Consistent marginals for a spin-(½, 1, ½) Heisenberg strip with three sites, two squares and one hexagon per cell

Each cell n ∈ ℤ has spins aₙ, bₙ and cₙ of lengths ½, 1 and ½ (ħ = 1), and

H = Σₙ [aₙ·bₙ + aₙ·cₙ + cₙ·aₙ₊₂ + aₙ·bₙ₊₁ + bₙ·aₙ₊₁].

Bound the ground-state energy per cell, e, by requiring a cluster's density matrix to look translation invariant.

Gaps and percentages come from the printed, rounded numbers, unless stated otherwise.

On the consecutive sites b₁, c₁, a₂, b₂, c₂, a₃, b₃ (written b₁…b₃), sharing each term equally among its copies gives

K = (1/2) (a₂·b₂ + a₃·b₃ + b₁·a₂ + b₂·a₃) + a₂·c₂ + c₁·a₃ + a₂·b₃,

whose translates add up to H. The lowest sectors of K begin at −2.306 for total spin 1 (30 multiplets), −2.506 for 2 (29) and −2.7319 for 3 (17). So e ≥ −2.7319 (bounds are verified and rounded outwards). Averaged over translations, the true state has the same reduced density matrix (marginal) on b₁…b₂ and b₂…b₃, and minimizing ⟨K⟩ under that condition raises the bound to −2.6993. To see what matters, each row below requires one more operator to have the same mean on all its copies in the cluster. Each was picked for its gain and simplicity, from up to 13 tried at that step.

operator | copies' means in the previous optimal density matrix | e ≥ | part of the full gain so far | lost if only this row is dropped (from unrounded values)
bₙ·cₙ | 0.39, 0.48 | −2.7130 | 58% | 6%
{bₙ·bₙ₊₁, bₙ₊₁·aₙ₊₁} (anticommutator) | −1.01, −1.19 | −2.7035 | 87% | under 0.1%
(bₙ·aₙ₊₁)(cₙ·bₙ₊₁) | −0.254, −0.275 | −2.7021 | 91% | 4%
{cₙ·bₙ, bₙ·aₙ₊₁} (anticommutator) | −0.414, −0.386 | −2.7012 | 94% | 4%
{aₙ₊₁·bₙ, bₙ·bₙ₊₁} (anticommutator) | −1.077, −1.100 | −2.7001 | 98% | 3%
{cₙ·bₙ, bₙ·bₙ₊₁} (anticommutator) | 0.844, 0.852 | −2.6998 | 98% | 0.9%

The multipliers of these conditions add terms that cancel between translates. Rounded, they give the certificate

K′ = 0.5 a₂·b₂ + 0.5 a₃·b₃ + a₂·c₂ + c₁·a₃ + a₂·b₃ + 0.5 b₁·a₂ + 0.5 b₂·a₃ − 0.24 b₁·c₁ + 0.24 b₂·c₂ + 0.16 (b₁·a₂)(c₁·b₂) − 0.16 (b₂·a₃)(c₂·b₃) − 0.08 {c₁·b₁, b₁·a₂} + 0.08 {c₂·b₂, b₂·a₃} + 0.11 {a₂·b₁, b₁·b₂} − 0.11 {a₃·b₂, b₂·b₃} − 0.07 {c₁·b₁, b₁·b₂} + 0.07 {c₂·b₂, b₂·b₃}.

The multiplier of {bₙ·bₙ₊₁, bₙ₊₁·aₙ₊₁} rounds to zero. The lowest sectors of K′ begin at −2.239 for total spin 1, −2.70031 for 2 and −2.69978 for 3. So e ≥ −2.7004. The last row's −2.6998 uses the multipliers before rounding, and the full −2.6993 uses all the conditions, in separate certificates.

Matrix-product states of bond dimension χ give e ≤ −2.244 (χ = 2), −2.416 (χ = 4), −2.451 (χ = 8) and −2.452 (χ = 16 to 32). The best product state found has −2.000, so the correlation energy is about 0.452. The table's three lower bounds impose no condition, equal means for the terms of H, and equal marginals. The gap from the third to −2.452 is given relative to the correlation energy.

best cluster tried of each length | states | no condition | terms of H | marginals | gap | time
c₁…b₃ | 144 | −2.867 | −2.867 | −2.867 | 92% | 0.4 s
b₁…b₃ | 432 | −2.7319 | −2.731 | −2.6993 | 55% | 0.2 s
b₁…c₃ | 864 | −2.679 | −2.678 | −2.657 | 45% | 0.3 s
c₁…b₄ | 1728 | −2.642 | −2.500 | −2.491 | 8.6% | 0.7 s
b₁…b₄ | 5184 | −2.581 | −2.497 | −2.479 | 6.0% | 8 s

Hence −2.479 ≤ e ≤ −2.452. The lower bound comes from the marginals on b₁…b₄, by a separate certificate that is not printed. On b₁…b₄, operators outside H close 40% of the gap left at −2.497.

uncertified mean (a selection) | optimum on 7 spins | on 10 | trial state
aₙ·bₙ | −0.540 | −0.609 | −0.615
aₙ·cₙ | −0.344 | −0.307 | −0.311
cₙ·aₙ₊₂ | −0.521 | −0.315 | −0.311
aₙ·bₙ₊₁ | −0.726 | −0.630 | −0.607
bₙ·aₙ₊₁ | −0.569 | −0.617 | −0.607
bₙ·cₙ | 0.409 | 0.480 | 0.470
{bₙ·bₙ₊₁, bₙ₊₁·aₙ₊₁} | −1.096 | −1.212 | −1.197
(bₙ·aₙ₊₁)(cₙ·bₙ₊₁) | −0.262 | −0.313 | −0.308

The optimum has entropy 3.08 bits on b₁…b₃ but 3.29 on b₁…b₂, a drop that no translation-invariant state can have.